Sum-rule bounds on the π polarizability of sydnone

Sydnone, C₂H₂N₂O₂, is the planar ring O–N–NH–CH–C(O), numbered 1 to 5 in that order, with O6 on C5. The ring atoms lie on a circle in the yz plane, with z pointing from its centre to O1 and numbers increasing from +z towards +y, and outside bonds are radial. It has O1–N2 = 1.35, N2–N3 = 1.29, N3–C4 = 1.34, C4–C5 = 1.45, C5–O1 = 1.41, C5–O6 = 1.20, N–H = 1.01 and C–H = 1.09 Å. Ĥ is the Coulomb Hamiltonian of 8 π electrons (36 more are frozen) in 6 orbitals: π₁² π₂² π₃² π₄² of Hartree–Fock (RHF) in cc-pVDZ, and the 2 virtual π combinations closest to the STO-3G space. Its rounded integrals define a finite-basis problem, not the continuum one. Energies are in Eh, with totals counted from E(RHF) = −335.411 Eh. The Fock levels are π₁ −0.725 (32% on O1), π₂ −0.573 (38% on N3), π₃ −0.521 (41% on O6), π₄ −0.320 (42% on C4), π₅ 0.133 (35% on N2) and π₆ 0.311 (52% on C5). Percentages are uncertified weights of orbitals on atoms and, below, of vectors in excitations i → a of the RHF determinant (only the largest are listed).

ψ is the lowest of 105 ¹A′ states (in Cs). An excited state n, at ω above it, has strength s = |⟨n|Y|ψ⟩|², where Y sums the electrons' coordinates. Bound α_yy = 2Σs/ω, and likewise α_zz, in atomic units, from the sums m_k = Σsωᵏ, which are expectation values in ψ, and a sharp floor under ω. Bounds are rounded outwards. Widths are taken from the printed bounds; other table entries, intermediate steps and diagnostics use unrounded values.

Y takes ψ into 104 excited ¹A′ states, as 48% π₄ → π₅, 18% π₃ → π₆ and 14% π₄ → π₆. The lowest (72% π₄ → π₅) has ω ≥ Δ = 0.250. Both ψ and Δ come from an untimed diagonalization, and are then verified. The sums are m₀ = 4.81791, m₁ = 1.73037, m₂ = 0.706422 and m₃ = 0.331908. Putting every ω at Δ gives Unsöld's α_yy ≤ 2m₀/Δ = 9.6358/0.250 ≈ 38.6. The mean is a₁ = m₁/m₀ = 0.35915, so by convexity α_yy ≥ 9.6358/0.35915 ≈ 26.8. With the variance b₁² = m₂/m₀ − a₁² ≈ 0.01763, the worst case is a 2×2 matrix with elements a₁, b₁ and a* that has one level at Δ. That needs a* = 0.250 + 0.01763/(0.35915 − 0.250) ≈ 0.4115, so α_yy ≤ 9.6358/(0.35915 − 0.01763/0.4115) ≈ 30.5. From m₃ the true element is a₂ ≈ 0.5613, and 9.6358/(0.35915 − 0.01763/0.5613) ≈ 29.40 is a lower bound again. In general the sums through m_2k fix k Lanczos steps, and α_yy = 2m₀/(a₁ − b₁²/(a₂ − b₂²/…)). As the derivatives of 1/ω alternate in sign, this is too low when cut off after a_k (Gauss), and too high when closed by the a* that puts a pole at Δ (Radau):
k | a_k | b_k | a* | α_yy ≥ | ≤ | width/middle
1 | 0.3592 | 0.1328 | 0.4115 | 26.8 | 30.5 | 13%
2 | 0.5613 | 0.2878 | 0.8029 | 29.40 | 30.05 | 2.2%
3 | 1.071 | 0.3465 | 0.6973 | 29.85 | 29.97 | 0.40%
4 | 1.124 | 0.5131 | 0.8665 | 29.918 | 29.946 | 0.094%
5 | 1.309 | 0.5822 | 1.017 | 29.9337 | 29.9411 | 0.025%

The 5 steps take 0.1 ms. At k = 2, Gauss puts the rounded strengths 3.868 at 0.293 and 0.950 at 0.627, and Radau 2.592 at 0.250, 2.160 at 0.471 and 0.066 at 1.003. The uncertified spectrum's main lines are 2.33 at 0.251 (72% π₄ → π₅), 0.767 at 0.342 (28% π₄ → π₆) and 0.631 at 0.472 (30% π₂ → π₅). Radau's pole at Δ gives 69% of its bound, and the real level 62% of α_yy. The upper side has 17% of the unrounded slack. The oscillator strengths sum to 2m₁ = 3.46, against 8 active electrons.

Z takes ψ into 104 excited ¹A′ states, as 35% π₂ → π₅, 32% π₄ → π₆ and 19% π₄ → π₅. The lowest (72% π₄ → π₅) has ω ≥ Δ = 0.250. Here m₀ = 2.775, so α_zz ≤ 5.550/0.250 < 22.3, and then:
k | a_k | b_k | a* | α_zz ≥ | ≤ | width/middle
1 | 0.4500 | 0.1127 | 0.3135 | 12.3 | 13.6 | 10%
2 | 0.6514 | 0.3274 | 0.5672 | 12.89 | 13.14 | 1.9%
3 | 0.9604 | 0.4505 | 0.7662 | 13.014 | 13.077 | 0.48%
4 | 1.239 | 0.5524 | 0.8959 | 13.046 | 13.064 | 0.14%

By each table's last row, the difference α_yy − α_zz lies in [16.8697, 16.8951], and its sign is settled at k = 1. At a frequency ν < 0.250, 2/ω becomes 1/(ω − ν) + 1/(ω + ν). At k = 5, the ν² coefficient of α_yy lies in [361.6, 363.3], and α_yy(ν) in:
ν | k = 1 | k = 2 | k = 5
0.075 | [28.0, 32.9] | [31.2, 32.4] | [32.143, 32.164]
0.15 | [32.4, 44.1] | [38.9, 42.8] | [41.94, 42.13]
0.23 | [45.4, 159.1] | [71.9, 147.2] | [119, 138]